Weighted clusters for a Kitaev–Heisenberg-type model on the honeycomb lattice, K = (−1, −1, −1), J = 0.3

Spins 1/2 with Pauli matrices σ = (X, Y, Z) sit on the infinite honeycomb lattice. Its 2D cell has eight sites (A1 to A4, B1 to B4), and B3(1,0) is B3 shifted by (1,0) cells. Each cell's twelve bonds form three symmetry classes:
class 1, K₁ = −1: x-bonds A1–B1, A2–B3(1,0), A3–B2(−1,0), A4–B4; y-bonds A1–B1(−1,0), A2–B3, A3–B2, A4–B4(1,0) (making chains)
class 2, K₂ = −1: z-bonds A1–A2, A3–A4 (making dimers)
class 3, K₃ = −1: z-bonds B1–B2, B3–B4(0,−1) (making dimers)
H = Σ K σᵞᵢσᵞⱼ + J Σ σᵢ·σⱼ counts each bond once, with J = 0.3. Here γ is the bond's own axis. Bound the ground-state energy per site, e.

Bounds are rounded outwards (lower ones down, upper ones up), and a tiny safety margin can shift even round values. Unless stated otherwise, gaps and percentages come from the printed numbers.

Let k₁, k₂, k₃ be the means of ⟨σᵞσᵞ⟩ over each class and c₁, c₂, c₃ those of ⟨σ·σ⟩ over each class. Then e = −k₁ − 0.25 k₂ − 0.25 k₃ + 0.3 c₁ + 0.075 c₂ + 0.075 c₃. A symmetry that permutes the bonds' axes permutes X, Y and Z with them, by a rotation that includes time reversal if the permutation is odd. One bond is diagonal in Bell states, with levels 0.1, 1.3, −0.7, −0.7. Term by term, e ≥ −(3/2) × 0.7 = −1.0500.

Any state bounds e from above. These repeat a unit along the given cell vectors, perhaps with commuting or disjoint gates on top, so that interval arithmetic can evaluate them on the infinite lattice.
optimized unit | repeated by | e ≤
eight unentangled spins | (1,0) (0,1) | −0.65 + 10⁻⁶
eight spins with 12 commuting gates exp(−iθSᶻSᶻ), one a bond, in local axes | (1,0) (0,1) | −0.6889
one 16-site cluster | (2,0) (1,−1) | −0.6807
one 16-site cluster joined by four 4-site gates | (2,0) (0,1) | −0.6909

For Anderson's cluster bound, spread one cell's total couplings, −8 for k₁, −2 for k₂, −2 for k₃, 2.4 for c₁, 0.6 for c₂ and 0.6 for c₃, over the matching terms in a cluster, to make an operator W. Averaged over its symmetry copies, ⟨W⟩ = 8e in the ground state, so e ≥ λ/8 for its lowest eigenvalue λ. The weights can be tuned, and other terms added with weights that cancel over equivalent places, since neither changes that average. These are four of 34 clusters tried with tuned weights, each the best trade-off of bound and simplicity in its size range, except III, picked as a weaker contrast:
I, a class-1 bond with its four neighbours: A1, B1, B2, A2, A1(1,0), B1(−1,0)
II, A1 with its three neighbours and four further sites: A1, A2, B1, B1(−1,0), B2, B2(−1,0), A1(1,0), A1(−1,0)
III, a hexagon with two of its six neighbours: A1, A2, B3, A2(−1,0), A1(−1,0), B1(−1,0), B2(−1,0), B4(0,−1)
IV, A1 with its three neighbours and seven further sites: A1, A2, B1, B1(−1,0), B2, B2(−1,0), A3, B3, B3(1,0), A1(1,0), A1(−1,0)

The table has certified lower bounds on e, with the number of free weights in brackets. The gap is from a row's best bound to the best trial state's energy, relative to that energy's magnitude, 0.6909.
cluster | sites | bonds by class | equal weights | tuned weights | added pair terms | added four-site terms | gap | seconds
I | 6 | 3+1+1 | −0.7685 | −0.7277 (4) | −0.7175 (19) | −0.7157 (39) | 3.6% | 0.2
II | 8 | 4+1+2 | −0.7455 | −0.7215 (2) | −0.7089 (12) | not run | 2.6% | 0.3
III | 8 | 4+2+2 | −0.7308 | none free | −0.7300 (1) | none free | 5.7% | 0.2
IV | 11 | 8+1+2 | −0.7299 | −0.7077 (6) | −0.6981 (34) | not run | 1.0% | 8
On IV, tuned weights close 57% of the gap from −0.7299 and added pair terms 25%. The 6 sites of I beat the 8 of III by 0.0143.

Number the sites of IV from 1 to 11. Each row's terms share its weight evenly.
for | terms | equal weight | mean in a ground state of that W | tuned weight
k₁ | 1–3, 1–4 | −2 | 0.285 | −4.25
k₁ | 2–8, 2–9 | −2 | 0.459 | −1.31
k₁ | 3–10, 4–11 | −2 | 0.760 | −1.89
k₁ | 5–7, 6–7 | −2 | 0.634 | −0.55
k₂ | 1–2 | −2 | 0.637 | −2
k₃ | 3–5, 4–6 | −2 | 0.407 | −2
c₁ | 1–3, 1–4 | 0.6 | −0.247 | 1.16
c₁ | 2–8, 2–9 | 0.6 | 0.017 | 0.44
c₁ | 3–10, 4–11 | 0.6 | 0.575 | 0.65
c₁ | 5–7, 6–7 | 0.6 | 0.381 | 0.15
c₂ | 1–2 | 0.6 | 0.300 | 0.6
c₃ | 3–5, 4–6 | 0.6 | −0.152 | 0.6
Equal weights let k₁ be 0.285 on 1–3 but 0.760 on the equivalent 3–10. Tuning gives these two terms the weights −2.1 and −0.95, and both means become 0.518 in a mixture of the tuned W's lowest states. With these rounded weights, interval Cholesky factorization proves W ≥ −5.6615, so e ≥ −0.7077.

That optimum still tells apart operators that the lattice makes equivalent. Added terms equalize the sets (a), (b) and (c) in turn, each the best of up to four tried, using five of the 28 further free weights.
set | added terms | mean just before its turn | weight
(a) | X₁X₅, Y₁Y₆ | −0.249 | 0.16
(a) | X₄X₇, Y₃Y₇ | −0.369 | −0.08
(a) | X₆X₁₁, Y₅Y₁₀ | −0.511 | −0.08
(b) | X₃X₄, Y₃Y₄ | −0.345 | −0.04
(b) | X₅X₆, Y₅Y₆ | −0.250 | 0.1
(b) | X₈X₉, Y₈Y₉ | −0.404 | −0.06
(c) | X₃X₉, Y₄Y₈ | −0.433 | −0.09
(c) | X₄X₈, Y₃Y₉ | −0.232 | 0.09
The twelve earlier weights are now −4.91, −1.2, −1.5, −0.39, −2, −2, 1.58, 0.34, 0.42, 0.06, 0.6, 0.6. With this rounding, W ≥ −5.6367, so e ≥ −0.7046, a gain of 0.0031. With unrounded weights, the three steps bring 44%, 20% and 36% of the gain. The table's −0.6981 comes from a separate certificate, with all 34 free weights tuned to seven decimals.

The best lower bound is the table's entry for IV with added pair terms, whose certificate isn't printed. So −0.6981 ≤ e ≤ −0.6909, which is 0.0409 to 0.0481 below the unentangled state's −0.65. Diagonalizing 16 sites with periods (2,0) (0,1) gives an uncertified −0.6936.
uncertified mean | optimum of cluster IV | best trial state | difference × coefficient in e
k₁ | 0.5382 | 0.5583 | −0.0201
k₂ | 0.3051 | 0.2061 | 0.0248
k₃ | 0.3094 | 0.2027 | 0.0267
c₁ | 0.1390 | 0.1726 | 0.0101
c₂ | −0.3219 | −0.5441 | −0.0167
c₃ | −0.3164 | −0.5515 | −0.0176
The last column adds up to 0.0072, which is cluster IV's gap.

Retuning cluster IV, without added terms, at other values of J gives these bounds, beside some of its uncertified means:
J | e ≥ | c₁ | c₂ | c₃
−0.3 | −1.1682 | 0.83 | 0.87 | 0.84
−0.1 | −0.9288 | 0.73 | 0.79 | 0.78
0.1 | −0.7658 | 0.35 | 0.24 | 0.30
0.5 | −0.7501 | −0.35 | −0.31 | −0.31
0.7 | −0.9355 | −1.28 | −0.64 | −0.55
1.1 | −1.8083 | −1.46 | −1.58 | −1.71
Used as a trial state at another J, the original ground state has energy e + (c₁ + 0.25 c₂ + 0.25 c₃)(J − 0.3), which can't be below that row's bound. Since e ≤ −0.6909, J = 0.5 gives c₁ + 0.25 c₂ + 0.25 c₃ ≥ (−0.7501 + 0.6909)/0.2 ≥ −0.296 and J = 0.1 gives c₁ + 0.25 c₂ + 0.25 c₃ ≤ (−0.7658 + 0.6909)/(−0.2) ≤ 0.375.